Replacing the long-range repulsion in a C₁₂H₁₂ hydrocarbon with one square by a short-range lower bound

The molecule is C₁₂H₁₂, with the SMILES C=CC=C1C(=C)C(=CC=C)C1=C. Its 12 carbons, numbered in that order, have one π orbital each, and the 12 bonds are 1–2–3–4–5–6, 7–8–9–10, 11–12, 4–11, 5–7 and 7–11. The Hamiltonian is H = −t Σ hᵢⱼ + U Σ nᵢ↑nᵢ↓ + Σ Vᵢⱼ(nᵢ − 1)(nⱼ − 1), where hᵢⱼ = Σσ (c†ᵢσ cⱼσ + h.c.) hops along a bond. Here t = 2.4 eV and U = 8 eV. The geometry is idealized as flat, with bonds of 1.4 Å, regular rings, radial bonds from the rings and 120° angles in the chains; 1–2–3–4, 2–3–4–5, 11–7–8–9 and 7–8–9–10 are trans. The last sum has each pair of atoms once. At r Å apart, Vᵢⱼ is the screened form U/(2√(1 + 0.6117r²)) rounded to 0.01 eV, which at the shortest distances gives 2.70 eV at 1.40 Å, 2.17 eV at 1.98 Å and 1.87 eV at 2.42 Å.

E₀ is the lowest energy of this finite Pariser–Parr–Pople model with 12 π electrons. How much of the repulsion can a short-range model keep, while staying below it as an operator?

Bounds are rounded outwards (lower ones down, upper ones up), and the uniform repulsion W is rounded down. Errors come from the printed numbers.

Up to one-body terms the repulsion is ½Σᵢⱼ Vᵢⱼnᵢnⱼ, with Vᵢᵢ = U. Its rows for inequivalent atoms are:
atom 1: 8.00, 2.70, 1.87, 1.31, 0.99, 0.87, 0.89, 0.72, 0.63, 0.54, 1.09, 1.06
atom 2: 2.70, 8.00, 2.70, 1.87, 1.28, 1.04, 1.15, 0.89, 0.76, 0.63, 1.53, 1.44
atom 3: 1.87, 2.70, 8.00, 2.70, 1.77, 1.42, 1.42, 1.03, 0.89, 0.72, 1.77, 1.42
atom 4: 1.31, 1.87, 2.70, 8.00, 2.70, 1.77, 2.17, 1.42, 1.15, 0.89, 2.70, 1.77
atom 5: 0.99, 1.28, 1.77, 2.70, 8.00, 2.70, 2.70, 1.77, 1.53, 1.09, 2.17, 1.42
atom 6: 0.87, 1.04, 1.42, 1.77, 2.70, 8.00, 1.77, 1.42, 1.44, 1.06, 1.42, 1.03

Put xᵢ = nᵢ − 1, so that Σxᵢ = 0; all eigenvalues below are on such neutral vectors. If V − W is positive semidefinite on them, dropping ½x·(V − W)x can only lower the energy. This is Onsager's argument, and it leaves the repulsion W and a one-body potential. The simpler model's ground state, tried in the full H, also gives an upper bound. A uniform on-site W can be as large as V's least eigenvalue, 4.551 eV, whose charge pattern is (0.02, −0.09, 0.22, −0.46, 0.45, −0.15, −0.46, 0.22, −0.09, 0.02, 0.45, −0.15). With W = 4.55 eV, the dropped term's mean in H's numerical ground state is spread over V's eigenvectors as follows.

eigenvalue v | ⟨x²⟩ along it | ½(v − 4.55)⟨x²⟩
4.551 | 0.5535 | 0.0003
4.829 | 0.5319 | 0.074
4.999 | 0.4984 | 0.112
5.000 | 0.4799 | 0.108
5.169 | 0.4516 | 0.140
5.633 | 0.4093 | 0.222
6.388 | 0.2257 | 0.207
6.469 | 0.1952 | 0.187
7.803 | 0.1084 | 0.176
8.981 | 0.1118 | 0.248
11.032 | 0.0450 | 0.146

A small semidefinite program then chooses, for each of three ranges, a W that is positive semidefinite on neutral vectors and makes that mean nearly least, and V − W ⪰ 0 is checked exactly after rounding. The table has one entry of each symmetry class where some W isn't 0.

atom or pair | V | W on-site | W up to one bond | W up to two bonds
1 | 8.00 | 5.77 | 6.14 | 6.93
2 | 8.00 | 4.49 | 5.52 | 6.37
3 | 8.00 | 4.73 | 5.52 | 6.18
4 | 8.00 | 4.73 | 5.19 | 5.86
5 | 8.00 | 3.84 | 5.55 | 5.89
6 | 8.00 | 5.87 | 6.32 | 6.15
1–2 | 2.70 | 0 | 0.68 | 1.45
2–3 | 2.70 | 0 | 0.38 | 1.12
3–4 | 2.70 | 0 | 0.46 | 0.81
4–5 | 2.70 | 0 | 0.35 | 0.81
4–11 | 2.70 | 0 | 0.34 | 0.72
5–6 | 2.70 | 0 | 0.86 | 0.83
1–3 | 1.87 | 0 | 0 | 0.64
2–4 | 1.87 | 0 | 0 | 0.18
3–5 | 1.77 | 0 | 0 | 0.17
3–11 | 1.77 | 0 | 0 | 0.12
4–6 | 1.77 | 0 | 0 | 0.18
4–7 | 2.17 | 0 | 0 | 0.40
4–12 | 1.77 | 0 | 0 | 0.02
5–11 | 2.17 | 0 | 0 | 0.36

Each interacting model's energy is certified by Barta's inequality in Lieb's cone of spin-reflection-positive states, in about 7.6 s. The best determinant found, which breaks spin symmetry with |n↑ − n↓| up to 0.66, gives −19.788 eV, which is 2.404 eV above the last row's upper bound. Errors are measured from that bound, as shares of this correlation energy.

W | largest eigenvalue of V − W | dropped term's mean in H's state | Σ⟨nᵢ↑nᵢ↓⟩ in the simpler model | E₀ ≥ | E₀ ≤ | lower bound's error
none (Hartree) | 11.03 | 9.835 | 3.00 | −35.324 | −18.735 | 546%
uniform on-site | 6.48 | 1.620 | 2.01 | −23.956 | −22.028 | 73%
on-site | 6.12 | 1.121 | 1.93 | −23.404 | −22.089 | 50%
up to one bond | 4.54 | 0.551 | 1.87 | −22.767 | −22.166 | 24%
up to two bonds | 2.48 | 0.273 | 1.84 | −22.472 | −22.185 | 12%
all of V | 0.00 | 0.000 | 1.81 | −22.193 | −22.192 | –

Cutting V off in the fluctuations x, while keeping the one-body potential, isn't safe. Taking U alone or U and the bonds' Vᵢⱼ as W leaves least eigenvalues of −3.45 and −3.71 eV in V − W, and gives energies of about −18.165 and −22.048 eV, both above E₀.